Quantum Max Cut on a graph with 7 vertices and 15 edges

On 7 qubits, hᵢⱼ = (1 − SWAPᵢⱼ)/2 projects on a singlet. Bound the top eigenvalue λ of Σ hᵢⱼ over the 15 edges 1–2, 1–3, 1–4, 2–3, 2–4, 3–4, 3–5, 3–6, 3–7, 4–5, 4–6, 4–7, 5–6, 5–7, 6–7.

Bounds are rounded outwards (lower ones down, upper ones up). Percentages come from the printed bounds, and the share of λ that the matching achieves is rounded down.

Any state's score bounds λ from below. A maximum cut, {1,2,5,6,7} | {3,4}, misses 1–2, 3–4, 5–6, 5–7, 6–7, and scores 10/2 as a product state. Singlets on the matching 1–3, 4–6, 5–7 leave 1/4 on the other edges, and score 3 + 12/4 = 6.

From above, a star of d edges has Σh ≤ (d+1)/2, so the positive parts of 2⟨h⟩ − 1 form a fractional matching. Its dual, yᵢ + yⱼ ≥ 1 with y = 1/2 on every vertex, gives λ ≤ (15 + 3.5)/2 = 9.25.

Squares of Hermitian operators are nonnegative, and expand by h² = h and {hᵢⱼ, hᵢₖ} = (hᵢⱼ + hᵢₖ − hⱼₖ)/2. Images are under the 24 symmetries generated by (6 7), (1 2), (5 6) and (3 4).
  (7 − 3(h₁₃ + h₂₃) − 4h₃₄ − 2(h₃₅ + h₃₆ + h₃₇))² ≤ 49 − 13.5(h₁₃ + h₂₃) − 16h₃₄ − 10(h₃₅ + h₃₆ + h₃₇) − 4.5h₁₂ − 6(h₁₄ + h₂₄) − 4(h₄₅ + h₄₆ + h₄₇) − 2(h₅₆ + h₅₇ + h₆₇) (non-edges dropped), weight 9, 2 images
  (9 − 4(h₃₅ + h₄₅) − 6(h₅₆ + h₅₇))² = 81 − 24(h₃₅ + h₄₅) − 30(h₅₆ + h₅₇) − 8h₃₄ − 12(h₃₆ + h₃₇ + h₄₆ + h₄₇) − 18h₆₇, weight 3, 3 images
  (3 − 2(h₁₂ + h₁₃ + h₂₃))² = 9 − 6(h₁₂ + h₁₃ + h₂₃), weight 16, 2 images
The weighted sum is ≥ 0, with constant 2×9×49 + 3×3×81 + 2×16×9 = 1899. Dropping non-edges, each coefficient of −h should reach 270:
  1–2: 2×9×4.5 + 2×16×6 = 273
  1–3, 1–4, 2–3, 2–4: 9×13.5 + 9×6 + 16×6 = 271.5
  3–4: 2×9×16 + 3×3×8 = 360
  3–5, 3–6, 3–7, 4–5, 4–6, 4–7: 9×10 + 9×4 + 3×24 + 2×3×12 = 270
  5–6, 5–7, 6–7: 2×9×2 + 2×3×30 + 3×18 = 270
So λ ≤ 1899/270 < 7.0334.

Diagonalization certifies 6.49999 ≤ λ ≤ 6.50001. Measured from the lower end, the stars are 42% off and these squares 8.2%. At level k of a hierarchy, a semidefinite program finds the best sum of squares of degree-k polynomials in Paulis or swaps:
  Pauli level 1 (6 moments): λ ≤ 7.8751, 21% off
  swap level 1 (20 moments): λ ≤ 6.6472, 2.3% off
  Pauli level 2 (20 moments): λ ≤ 6.5060, 0.092% off
  swap level 2 (31 moments, 0.2 s): λ ≤ 6.50001, <0.001% off

Uncertified ⟨h⟩ at swap level 1 (in brackets, one of several top eigenstates, symmetrized), for one edge of each symmetry class: 0.45 (0.00) on 1–2, 0.53 (0.67) on 1–3, 0.00 (0.00) on 3–4, 0.45 (0.39) on 3–5, 0.46 (0.50) on 5–6. The relaxation puts 7.646 on the 21 pairs within {1…7}, where a total spin ≥ 1/2 allows (7 − 1)(7 + 3)/8 = 7.5. That constraint alone gives 6.6179, closing 20% of the gap. Summed before rounding, the relaxation puts 4.096 on 3–4, 3–5, 3–6, 3–7, 4–5, 4–6, 4–7, 5–6, 5–7, 6–7, whose top eigenvalue is ≈ 4.000. That constraint alone gives 6.6374, closing 7% of the gap.

Total spin 7/2 scores 0. For each lower total spin S, the top eigenvalue, and its bound from swap level 1 with ⟨hS²⟩ = S(S+1)⟨h⟩ imposed:
  S = 5/2, irrep [6,1], dimension 7 − 1 = 6: 3.5; bound 3.501
  S = 3/2, irrep [5,2], dimension 21 − 7 = 14: 6; bound 6.001
  S = 1/2, irrep [4,3], dimension 35 − 21 = 14: 6.5; bound 6.566
Only S = 1/2 has a bound reaching λ.

By the printed squares alone, the matching achieves 6/7.0334 ≥ 85.3% of λ.